Do 5pπ and 6gσ cross in PN²¹⁺?

An electron in ℝ³ has H = −½Δ − 15/r_A − 7/r_B in atomic units, with A and B fixed R apart. In ξ = (r_A+r_B)/R and η = (r_B−r_A)/R, the level 5pπ has axial angular momentum m = 1, 3 nodes in ξ and no node in η, and 6gσ has m = 0, one node in ξ and 4 nodes in η (the names are those of the united atom). Are their energies E(R) ever equal?

Bounds are rounded outwards (lower ones down, upper ones up). The column "apart by at least" and the percentage come from the printed bounds.

5pπ starts from charge 22's 5p as −242/25 + (3388/125)R². At large R, 5pπ becomes A's n = 5 parabolic state with n₁ = 3, n₂ = 0, at −9/2. There it is about −9/2 − 7/R + 21/(2R²).
6gσ starts from charge 22's 6g as −121/18 − (55/81)R². 2sσ, 3pσ, 4dσ, 5fσ and 6gσ never cross, so at large R they end at −225/8 (n = 2 on A), −25/2 (n = 3 on A), −225/32 (n = 4 on A), −49/8 (n = 2 on B) and −9/2 (n = 5 on A), 6gσ with parabolic numbers n₁ = 1, n₂ = 3. There it is about −9/2 − 7/R − 7/R².
These series put 5pπ lower at small R and 6gσ lower at large R.

With E = −2p²/R², 2r_Ar_B(H−E) is the sum of X = −∂(ξ²−1)∂ + m²/(ξ²−1) + p²(ξ²−1) − 22Rξ on ξ > 1 and Y = −∂(1−η²)∂ + m²/(1−η²) + p²(1−η²) − 8Rη on |η| < 1. 5pπ pairs X's fourth eigenvalue α with Y's lowest β, and 6gσ the second with the fifth. As α + β grows with p and vanishes at the level, a level is above a trial energy exactly when its α + β > 0 there. On Laguerre and Legendre series, X and Y are diagonal plus a sum of squares. Dropping the squares beyond a cut gives exact floors under α and β, and zeroing the coefficients beyond it gives ceilings.
At R = 0.7 and p = 1.35, 5pπ has α ≤ −3 and β ≤ 2, so α + β ≤ −1; 6gσ has α ≥ −20.3 and β ≥ 21.1, so α + β ≥ 0.8. So 5pπ < −2(1.35/0.7)² < 6gσ.
At R = 1 and p = 1.95, 5pπ has α ≥ −0.9 and β ≥ 1.8, so α + β ≥ 0.9; 6gσ has α ≤ −22.8 and β ≤ 22.3, so α + β ≤ −0.5. So 6gσ < −2(1.95/1)² < 5pπ.
Hence they cross between 0.7 and 1. At 1, cuts at N Laguerre and L Legendre terms give:
N | L | 6gσ | 5pπ | apart by at least | time
5 | 6 | [−8.44, −7.72] | [−7.57, −7.36] | 0.15 | 6 ms
6 | 8 | [−7.830, −7.822] | [−7.371, −7.370] | 0.451 | 6 ms

Bisecting [0.7, 1], with cuts that enclose each level to 1/30 of their difference before rounding:
R | 5pπ | 6gσ | lower | N, L (each the larger of the two levels')
0.8 | [−7.67, −7.66] | [−7.32, −7.30] | 5pπ | 6, 8
0.9 | [−7.508, −7.507] | [−7.545, −7.544] | 6gσ | 6, 9
0.85 | [−7.59, −7.58] | [−7.43, −7.42] | 5pπ | 6, 8
0.88 | [−7.537, −7.536] | [−7.494, −7.493] | 5pπ | 6, 9
0.89 | [−7.5223, −7.5221] | [−7.5186, −7.5184] | 5pπ | 6, 9
0.895 | [−7.515, −7.514] | [−7.532, −7.531] | 6gσ | 6, 9
0.892 | [−7.5194, −7.5192] | [−7.5236, −7.5234] | 6gσ | 6, 9
A crossing lies in [0.89, 0.892], a range of 0.22%. The product RE falls as R grows, by the virial theorem, so the energy there is between 0.892×(−7.5193)/0.89 ≥ −7.537 and 0.89×(−7.5221)/0.892 ≤ −7.505, using long cuts for 5pπ's floor at 0.892 and its ceiling at 0.89.

There, uncertified, 5pπ has kinetic energy 6.22, ⟨ξ⟩ = 2.77 and ⟨η⟩ = 0.54 in its eigenfunctions of X and Y, and 6gσ has 9.78, 2.27 and −0.09, so the slopes differ by 3.56/0.890 ≈ 4.0.

Since RE falls, on a stretch [x, y] the difference 5pπ − 6gσ is at least (y × 5pπ's floor at y − x × 6gσ's ceiling at x)/y:
on [1.53, 2], (1.53×8.8 − 2×6.5)/2 ≥ 0.232;
on [1.28, 1.53], (1.28×8.5 − 1.53×6.9)/1.53 ≥ 0.211;
on [1.15, 1.28], (1.15×8.2 − 1.28×7.1)/1.28 ≥ 0.267;
on [1.064, 1.15], (1.064×8 − 1.15×7.2)/1.15 ≥ 0.201;
on [1.009, 1.064], (1.009×7.84 − 1.064×7.3)/1.064 ≥ 0.134;
on [1, 1.009], (1×7.82 − 1.009×7.36)/1.009 ≥ 0.390.
That excludes a crossing from 1 to 2.